Effective mass along ∇x from the ground state's density, in a hexagonal lattice with plane group p3m1

In the infinite continuum, H = −∇² + (∇²√ρ)/√ρ has ground state √ρ, where

ρ = 1 − 0.15 C₁ + 0.15 C₂ − 0.2 C₃
C₁ = cos x + cos y + cos(x − y)
C₂ = sin x − sin y − sin(x − y)
C₃ = sin 2x − sin 2y − sin(2x − 2y)

The coordinates are the phases of the reciprocal basis vectors, in which ∇² = ∂x² + ∂x∂y + ∂y². For small k along ∇x the lowest band is φ|k|². Bound φ = m/m*, which is also a mean-field condensate's superfluid fraction at this density.

Bounds are rounded outwards (lower ones down, upper ones up). Percentages come from the printed numbers.

For periodic u, the state √ρ exp(iκ(x + u)) has energy κ²J, where J = ⟨ρ|∇(x + u)|²⟩ is a mean over the cell. The best u is exact to order κ², so φ = min J. Subdividing the cell proves 0.31 ≤ ρ ≤ 2.14, so φ ≥ 0.31. By Cauchy–Schwarz, any conserved current also gives a lower bound. A uniform one gives φ ≥ 1/⟨1/ρ⟩ ≥ 0.87. At fixed x, ρ averages to 1 − 0.15 cos x + 0.15 sin x − 0.2 sin 2x, so the best u(x) gives the harmonic mean of that, φ ≤ 0.963.

Any u has a residual r = ∇·ρ∇(x + u), and correcting it would lower J by exactly ⟨r (−∇·ρ∇)⁻¹ r⟩. Replacing ρ there by its extremes puts the minimum between J − R/0.31 and J − R/2.14, where R = ⟨r (−∇²)⁻¹ r⟩. These 24 waves are needed, with −∇²f = tf:

wave | t | mean square
f₁ = cos x | 1 | 1/2
f₂ = sin x | 1 | 1/2
f₃ = cos y + cos(x − y) | 1 | 1
f₄ = sin y + sin(x − y) | 1 | 1
f₅ = cos 2x | 4 | 1/2
f₆ = cos 2y + cos(2x − 2y) | 4 | 1
f₇ = cos(2x − y) + cos(x + y) | 3 | 1
f₈ = sin(2x − y) + sin(x + y) | 3 | 1
f₉ = cos(x − 2y) | 3 | 1/2
f₁₀ = sin 2x | 4 | 1/2
f₁₁ = sin 2y + sin(2x − 2y) | 4 | 1
f₁₂ = cos(3x − y) + cos(2x + y) | 7 | 1
f₁₃ = sin(3x − y) + sin(2x + y) | 7 | 1
f₁₄ = cos(3x − 2y) + cos(x + 2y) | 7 | 1
f₁₅ = sin(3x − 2y) + sin(x + 2y) | 7 | 1
f₁₆ = cos(2x − 3y) + cos(x − 3y) | 7 | 1
f₁₇ = sin(2x − 3y) − sin(x − 3y) | 7 | 1
f₁₈ = cos 3x | 9 | 1/2
f₁₉ = sin 3x | 9 | 1/2
f₂₀ = cos 3y + cos(3x − 3y) | 9 | 1
f₂₁ = sin 3y + sin(3x − 3y) | 9 | 1
f₂₂ = sin(4x − 2y) + sin(2x + 2y) | 12 | 1
f₂₃ = sin 4x | 16 | 1/2
f₂₄ = sin 4y + sin(4x − 4y) | 16 | 1

∇x·∇C₁ = −f₂ − 0.5 f₄, ∇x·∇C₂ = f₁ − 0.5 f₃ and ∇x·∇C₃ = 2 f₅ − f₆. So u = 0 has r = 0.15 f₁ + 0.15 f₂ − 0.075 f₃ + 0.075 f₄ − 0.4 f₅ + 0.2 f₆ and R = 0.15²×(1/2)/1 + 0.15²×(1/2)/1 + 0.075²×1/1 + 0.075²×1/1 + 0.4²×(1/2)/4 + 0.2²×1/4 ≈ 0.06375, giving 0.794 ≤ φ ≤ 0.971, which gains nothing from below. Next vary u in f₁, f₂, f₅ and f₆.

−∇·(C₁∇f₁) = (1/4) f₃ + f₅ + (3/4) f₇
−∇·(C₂∇f₁) = (1/4) f₄ − (3/4) f₈ + f₁₀
−∇·(C₃∇f₁) = −(1/2) f₂ − f₁₅ + (3/2) f₁₉
−∇·(C₁∇f₂) = (1/4) f₄ + (3/4) f₈ + f₁₀
−∇·(C₂∇f₂) = −(1/4) f₃ − f₅ + (3/4) f₇
−∇·(C₃∇f₂) = −(1/2) f₁ + f₁₄ − (3/2) f₁₈
−∇·(C₁∇f₅) = f₁ + (3/2) f₇ + (5/2) f₁₂ + 3 f₁₈
−∇·(C₂∇f₅) = −f₂ + (3/2) f₈ − (5/2) f₁₃ + 3 f₁₉
−∇·(C₃∇f₅) = f₁₁ − 3 f₂₂ + 4 f₂₃
−∇·(C₁∇f₆) = f₃ + (3/2) f₇ + 3 f₉ + (5/2) f₁₄ + (5/2) f₁₆ + 3 f₂₀
−∇·(C₂∇f₆) = f₄ − (3/2) f₈ + (5/2) f₁₅ + (5/2) f₁₇ − 3 f₂₁
−∇·(C₃∇f₆) = −2 f₁₀ + f₁₁ + 3 f₂₂ − 4 f₂₄

With coefficients c₁, c₂, c₅ and c₆, J = 1 − 0.15 c₁ − 0.15 c₂ + 0.4 c₅ − 0.4 c₆ + 0.5 c₁² + 0.1 c₁c₂ − 0.15 c₁c₅ + 0.5 c₂² − 0.15 c₂c₅ + 2 c₅² + 4 c₆². Near its minimum, u = 0.12 f₁ + 0.12 f₂ − 0.09 f₅ + 0.05 f₆ has J ≈ 0.9533 and
r = 0.0045 f₁ + 0.0045 f₂ − 0.0585 f₃ + 0.0675 f₄ − 0.004 f₅ − 0.009 f₇ + 0.0585 f₈ + 0.0225 f₉ − 0.02 f₁₀ − 0.008 f₁₁ − 0.03375 f₁₂ − 0.03375 f₁₃ + 0.04275 f₁₄ − 0.04275 f₁₅ + 0.01875 f₁₆ − 0.01875 f₁₇ − 0.0765 f₁₈ + 0.0765 f₁₉ + 0.0225 f₂₀ + 0.0225 f₂₁ + 0.084 f₂₂ − 0.072 f₂₃ − 0.04 f₂₄.
Then R ≈ 0.0119 (its largest parts being 38% from f₄, 29% from f₃ and 9.6% from f₈), so 0.914 ≤ φ ≤ 0.948. The best u has the symmetry of ∇x·∇ρ, and all such waves up to a cutoff give:

symmetrized waves in u | J ≤ | φ ≥ | φ ≤ | width/(1 − φ) | time
11 with t ≤ 4 | 0.9439 | 0.9353 | 0.9426 | 12% | 0.8 ms
30 with t ≤ 13 | 0.94142 | 0.94035 | 0.94127 | 1.6% | 0.8 ms
69 with t ≤ 36 | 0.941029 | 0.941006 | 0.941026 | 0.034% | 1 ms
155 with t ≤ 79 | 0.94101953 | 0.94101932 | 0.94101950 | 0.00031% | 2 ms

So 1.06267723 ≤ m*/m ≤ 1.06267744. Second order in ρ − 1 gives 1 − 0.06375, which is provably too low, by about 8.1% of 1 − φ.

Changing the modulation gives:

ρ | second order | certified φ
1 − 0.075 C₁ + 0.075 C₂ − 0.1 C₃ | 0.9841 | [0.9850, 0.9851]
1 + 0.075 C₁ − 0.075 C₂ + 0.1 C₃ | 0.9841 | [0.9818, 0.9819]
1 + 0.15 C₂ − 0.2 C₃ | 0.9531 | [0.9459, 0.9460]
1 − 0.15 C₁ − 0.2 C₃ | 0.9531 | [0.9482, 0.9483]
1 − 0.15 C₁ + 0.15 C₂ | 0.9663 | [0.9662, 0.9663]